Delsarte–Yudin bounds for 14 particles on the sphere S¹¹ with the long-range repulsion −r

N = 14 classical particles lie on the unit sphere in ℝ¹², and r is the chord between two. The energy E sums −r over all 91 pairs, and E₀ is its minimum.

Bounds are rounded outwards (lower ones down, upper ones up). Gaps come from the printed bounds.

With t = x·y = 1 − r²/2, a pair has f(t) = −(2 − 2t)^(1/2). The zonal polynomials of S¹¹ are P₁ = t, P₂ = (12t² − 1)/11, P₃ = (14t³ − 3t)/11, P₄ = (224t⁴ − 84t² + 3)/143, … By the addition theorem, each structure factor S_k = 1 + (1/7) Σ_pairs P_k(t) is a sum of squares. For h = Σ c_k P_k,
E = 98 c₀ − 7 h(1) + Σ_pairs (f − h) + 7 Σ_(k≥1) c_k S_k,
so E₀ ≥ 98 c₀ − 7 h(1) if h ≤ f and c₁, c₂, … ≥ 0.

Where should h touch f? The uniform moments are ⟨t^j⟩ = 0, 1/12, 0, … If S₁ to S_m vanished, a particle's 13 partners would have Σ t^j = 14⟨t^j⟩ − 1 = −1, 1/6, −1, … up to j = m. Rule m, the Gauss or Radau quadrature for these sums, puts w partners at each root t of a polynomial. As f's derivatives are nonnegative, its Hermite interpolant there is an h ≤ f. Each has c_k ≥ 0, and proves E₀ ≥ 7 Σ w f. The last column is the rule's own 1 + Σ w P_(m+1)(t), which no real configuration can make negative. All entries are calculated from the unrounded t and w.
m | polynomial | t (w) | f(t) | lower bound | S_(m+1)
1 | 13t + 1 | −1/13 (13) | −1.468 | −133.5515 | −0.098
2 | (t + 1)(72t + 5) | −1 (0.1), −0.069 (12.9) | −2.000, −1.462 | −133.4801 | 1.1
At m = 3, 6t² + 66t + 5 has a root outside (−1, 1). Rule 2 has S₄ = 1.3, S₅ = 0.81, S₆ = 1.0, S₇ = 0.94, S₈ = 1.1, and nothing negative up to k = 14, so by duality those degrees add nothing.

For an explicit h of degree 2, round the nodes to −1, −0.1, −0.1 (doubled where h is tangent). Calculated unrounded and shown to 6 decimals, f's divided differences are
order 0: −2, −1.48324, −1.48324
order 1: 0.574178, 0.6742
order 2: 0.111135
h = −2 + 0.574178(t + 1) + 0.111135(t + 1)(t + 0.1)
= −1.414708 + 0.696427t + 0.111135t²
= −1.405447 + 0.696427 P₁ + 0.101874 P₂.
Here f − h = (t + 1)(t + 0.1)² f⁽³⁾(ξ)/6 ≥ 0, h(1) = −0.607146 and E₀ ≥ −133.484.

The best of 1000 numerical descents has, numerically, the same distances around every particle. Its pairs lie at t = −1/6 (×42), 0 (×49), where f = −1.528, −1.414. Its verified energy gives −133.4801 ≤ E₀ ≤ −133.4525. Random positions average −127.243, so the correlation energy (the amount that the upper bound saves) is 6.210. Relative to the correlation energy, the gap is 1.6% at degree 1 and 0.44% at 2.

Of the remaining gap of 0.0276, Σ (f − h) supplies over 99.9% (all shares are uncertified, and from unrounded values). Here the trial's pairs are assigned to the relaxed optimum's nearest shell in t:
r | partners, relaxed | partners, trial | share of gap
1.462 | 12.9 | 13 | over 99.9%
2.000 | 0.10 | 0 | 0%
The S_k supply under 0.1%. Forbidding P_k at degree 2 adds the last column to the relative gap. A 0 means zero within the solvers' tolerance.
k | c_k | loss
1 | 0.700 | 781%
2 | 0.105 | 1.2%
In every row, the relaxed S_k, trial S_k and share of gap are 0.

No slack term can exceed the gap, so a ground state has every r ≥ 1.04 (by interval bounds on the last f − h; the trial's least is 1.414) and S₁ ≤ 0.0276/(7c₁) ≤ 0.0057, or |Σx| ≤ 0.29.